Free energy of the hard-core lattice gas on a two-dimensional net with coordination 3, 4, 5 and 6

The infinite net has sites A, B, C and D in each cell (x,y). The bonds are A–B, A–D, A–D(0,−1), B–B(0,1), B–C, B–C(0,−1), B–C(0,1), C–D(−1,0), D–D(0,1) and their translates, where a bare letter means cell 0. Each site holds n = 0 or 1 particles. The Boltzmann weight has a factor (1 − nᵢnⱼ) for each bond and 5^nᵢ for each site. Z sums these weights on a box of N sites with free boundaries. Bound p = lim (ln Z)/N, which is −βf per site.

Bounds are rounded outwards (lower ones down, upper ones up). Gaps and percentages come from the printed numbers.

Give the states 0, 1 independent probabilities (1/6, 5/6) on A and C; (1, 0) on B and D, which breaks no exclusion. By Gibbs–Bogoliubov, p is at least any state's entropy plus its mean log weight, here 0.2253 + (5/12) ln 5, so p ≥ 0.8958.

Order the sites by y, then x, then letter, and write the weight as a product of one factor W per site, which depends on that site and on a few earlier ones, its shield. Summing over the last site turns its W into a number R(shield), and so on backwards, so each site multiplies Z by between min R and max R. Moving a positive factor from some sites in one W to their translates in another leaves p unchanged, and can make R more even. Each site is numbered 0, and its shield 1, 2, … is the first k of its list, but always includes those before the semicolon, with which it interacts.
A: D(0,−1); B(0,−1), C(0,−1), D(−1,0), B(1,−1), C(1,−1), D(1,−1), B(−1,0), C(−1,0), B(2,−1)
B: A, C(0,−1), B(0,−1); D(−1,0), D(0,−1), B(1,−1), B(−1,0), C(−1,0), C(1,−1), D(1,−1)
C: B, D(−1,0), B(0,−1); A, D(0,−1), B(1,−1), C(1,−1), B(−1,0), C(−1,0), D(1,−1)
D: A, D(0,−1); B(1,−1), B, C(1,−1), C, D(1,−1), D(−1,0), B(2,−1), C(2,−1)
States that break an exclusion within the shield cannot occur, and are left out.

With nothing moved, only the sites that interact with site 0 matter.
A: W = (1 − n₀n₁) · 5^n₀, so R(0) = 1 + 5 = 6, R(1) = 1.
B: With the exclusion already obeyed on 2–3, W = (1 − n₀n₁)(1 − n₀n₂)(1 − n₀n₃) · 5^n₀, so R(000) = 1 + 5 = 6, and otherwise R = 1.
C: With the exclusion already obeyed on 1–3, W = (1 − n₀n₁)(1 − n₀n₂)(1 − n₀n₃) · 5^n₀, so R(000) = 1 + 5 = 6, and otherwise R = 1.
D: With the exclusion already obeyed on 1–2, W = (1 − n₀n₁)(1 − n₀n₂) · 5^n₀, so R(00) = 1 + 5 = 6, R(01) = R(10) = 1.
Hence 1 × 1 × 1 × 1 ≤ e^(4p) ≤ 6 × 6 × 6 × 6, and 0.000 ≤ p ≤ 1.792.

At k = 1, move factors from 1 of A to 0 of D; 3 of B to 0 of B; 1 of C to 0 of B; 3 of C to 0 of B; 2 of C to 0 of D; 1 of D to 0 of A and 2 of D to 0 of D.
A: W = (1 − n₀n₁) · 5^(n₀ + n₁) · (3/4)^n₀, so R(0) = 1 + 15/4 = 19/4, R(1) = 5.
B: With the exclusion already obeyed on 2–3, W = (1 − n₀n₁)(1 − n₀n₂)(1 − n₀n₃) · 5^n₀ · (2/3)^(n₀ − n₃) · (2/5)^(2n₀), so R(000) = 1 + 8/15 = 23/15, R(001) = R(101) = 3/2, R(010) = R(100) = R(110) = 1.
C: With the exclusion already obeyed on 1–3, W = (1 − n₀n₁)(1 − n₀n₂)(1 − n₀n₃) · 5^n₀ · (5/2)^(n₁ + n₂ + n₃), so R(000) = 1 + 5 = 6, R(001) = R(010) = R(100) = 5/2, R(011) = R(110) = 25/4.
D: With the exclusion already obeyed on 1–2, W = (1 − n₀n₁)(1 − n₀n₂) · (2/5)^n₀ · (4/3)^(−n₀ + n₁ + n₂), so R(00) = 1 + 3/10 = 13/10, R(01) = R(10) = 4/3.
Hence 19/4 × 1 × 5/2 × 13/10 ≤ e^(4p) ≤ 5 × 23/15 × 25/4 × 4/3, and 0.684 ≤ p ≤ 1.040.

At k = 4, move factors from 1 of A to 0 of D; 1 of C to 0 of B; 3 of C to 0 of B; 2 of C to 0 of D; 1,2 of C to 0,4 of B; 2,3 of C to 0,3 of D and 2,3 of D to 4,0 of B.
A: With the exclusion already obeyed on 2–3, W = (1 − n₀n₁) · 5^n₀ · 6^n₁, and R = 1 + 5 = 6 always.
B: With the exclusion already obeyed on 2–3, W = (1 − n₀n₁)(1 − n₀n₂)(1 − n₀n₃) · 5^n₀ · (1/6)^(2n₀ − n₀n₄) · (1/2)^(n₀n₄), so R(0000) = 1 + 5/36 = 41/36, R(0001) = 1 + 5/12 = 17/12, and otherwise R = 1.
C: With the exclusion already obeyed on 1–3 and 1–4, W = (1 − n₀n₁)(1 − n₀n₂)(1 − n₀n₃) · 5^n₀ · 6^(n₁ − n₁n₂ + n₂ − n₂n₃ + n₃), and R = 1 + 5 = 6 always.
D: With the exclusion already obeyed on 1–2 and 1–4, W = (1 − n₀n₁)(1 − n₀n₂) · 5^n₀ · (1/6)^(2n₀ − n₀n₃) · 2^(n₂n₃), so R(0000) = R(0001) = 1 + 5/36 = 41/36, R(0010) = R(0011) = 1 + 5/6 = 11/6, R(0110) = R(0111) = 2, and otherwise R = 1.
Hence 6 × 1 × 6 × 1 ≤ e^(4p) ≤ 6 × 17/12 × 6 × 2, and 0.895 ≤ p ≤ 1.157.

Next, arbitrary moved factors are optimized for each side separately, the lower one by a local search. The upper bound is then the Markov entropy decomposition, which replaces the entropy per site by that of a site given its shield. Gaps are relative to Δ ≈ 0.903, the midpoint of the best bounds.
k | shield states | p ≥ | p ≤ | gap/Δ | time
1 | 17 | 0.901 | 0.931 | 3.3% | 0.2 s
2 | 19 | 0.901 | 0.931 | 3.3% | 0.2 s
3 | 24 | 0.9026 | 0.9122 | 1.1% | 0.3 s
4 | 44 | 0.9026 | 0.9077 | 0.56% | 0.3 s
6 | 119 | 0.90268 | 0.90367 | 0.11% | 0.5 s
8 | 380 | 0.90308 | 0.90319 | 0.012% | 1 s
10 | 1,070 | 0.903092 | 0.903107 | 0.0017% | 4 s

The Bethe approximation, 0.90410, lies 0.11% of Δ above the best upper bound. At k = 8, the upper bound is 1.792 with nothing moved, 0.9302 with one-site factors, 0.90368 with pairs and 0.90319 with triples, as with all factors.

The local distribution that attains the k = 10 upper bound has, uncertified, ⟨nᵢ⟩ = 0.404, against 0.417 in the product state. With the weight 5^(nᵢ) changed to w^(nᵢ), the bounds on p are these.
w | product state ≥ | k = 8 ≥ | k = 8 ≤
2 | 0.549 | 0.57687 | 0.57733
3 | 0.693 | 0.70936 | 0.70966
4 | 0.804 | 0.81514 | 0.81532
5 | 0.895 | 0.90308 | 0.90319
6 | 0.972 | 0.978219 | 0.978281
8 | 1.098 | 1.101765 | 1.101794
15 | 1.386 | 1.387219 | 1.387283